The low levels of LiHeH⁵⁺ as a bent triatomic

Nuclei 1–3, of charges 3, 2, 1, are fixed in the xy plane with R₁₂ = 1.5, R₂₃ = 2.25 and an angle of 90° at 2, which the x axis bisects. An electron in ℝ³, at distances r₁, r₂, r₃ from them, has H = −½Δ − 3/r₁ − 2/r₂ − 1/r₃ in atomic units. Which levels lie below −2, and in what order?

Bounds are rounded outwards (lower ones down, upper ones up). Gaps come from the printed bounds.

The point group is Cs, and no two sites are equivalent. Its 2 symmetry sectors are named here by a function that belongs to each, about the centroid, (s) being the invariant one. The second level of (s) is called 2(s). One s orbital on each of the 3 sites spans 3×(s), and the 9 p orbitals span 6×(s) and 3×(z).

The table gives the distances Rᵢⱼ and, from their unrounded values, the potential of the other charges Zⱼ and ⟨H⟩ (rounded up) in each nucleus's own 1s orbital.
site | to 1 | to 2 | to 3 | Σ Zⱼ/Rᵢⱼ | 1s energy
1 | 0 | 1.5 | 2.70 | 1.70 | −6.20
2 | 1.5 | 0 | 2.25 | 2.44 | −4.42
3 | 2.70 | 2.25 | 0 | 2.00 | −2.44

By Birman–Schwinger, the levels below −(2)²/2 are as many as the eigenvalues above 2 of Σ ZᵢPᵢₙ/n, where Zᵢ is site i's charge and Pᵢₙ projects on its shell n of Sturmians (hydrogen orbitals with exponent 2) in the inner product of −½Δ + 2. Past shell N, replacing 1/n by 0 can only lower that count, and by 1/(N+1) only raise it. The larger count is finite once 6/(N+1) < 2, from N = 3 on. Interval arithmetic gives these numbers of levels in each sector, and of states in all:
N | (s) | (z) | states | time
2 | ≥2 | ≥0 | ≥2 | 4 ms
3 | 3–8 | 1–2 | 4–10 | 10 ms
4 | 4–6 | 1 | 5–7 | 10 ms
6 | 5–6 | 1 | 6–7 | 30 ms
8 | 6 | 1 | 7 | 90 ms
So exactly 7 states, not counting spin, lie below −2.

Moving the exponent from 2 until a count changes encloses each level E.
level | N=4 (0.1 s) | N=8 (0.4 s) | N=12 (4.7 s) | functions | last gap/(−E)
1(s) | [−6.75, −5.60] | [−6.35, −6.09] | [−6.283, −6.189] | 1092 | 2%
2(s) | [−4.58, −3.89] | [−4.36, −4.24] | [−4.332, −4.292] | 1092 | 0.9%
3(s) | [−2.89, −2.64] | [−2.821, −2.799] | [−2.8156, −2.8099] | 1092 | 0.2%
4(s) | [−2.53, −2.03] | [−2.344, −2.285] | [−2.327, −2.306] | 1092 | 0.9%
5(s) | [−2.35, −1.87] | [−2.17, −2.11] | [−2.156, −2.139] | 1092 | 0.8%
6(s) | [−2.32, −1.77] | [−2.17, −2.05] | [−2.134, −2.093] | 1092 | 2%
1(z) | [−2.73, −2.47] | [−2.671, −2.651] | [−2.6670, −2.6628] | 858 | 0.2%
Of 6 pairs of levels in different sectors, these columns order 4, 6 and 6. N = 12 proves 1(s) < 2(s) < 3(s) < 1(z) < 4(s) < 5(s) < 6(s). For the ground level, the first table's −6.20 is a better ceiling.

The first excitation, to 2(s), costs between 1.86 and 2.00.

With all lengths times 0.5, N = 12 gives 1(s) in [−8.201, −8.177], 2(s) in [−4.859, −4.834], 3(s) in [−3.8052, −3.8014], 1(z) in [−3.4187, −3.4174], 4(s) in [−2.9115, −2.9022], 5(s) in [−2.241, −2.226] and 6(s) in [−2.0868, −2.0814]. So these levels have the same order at both sizes.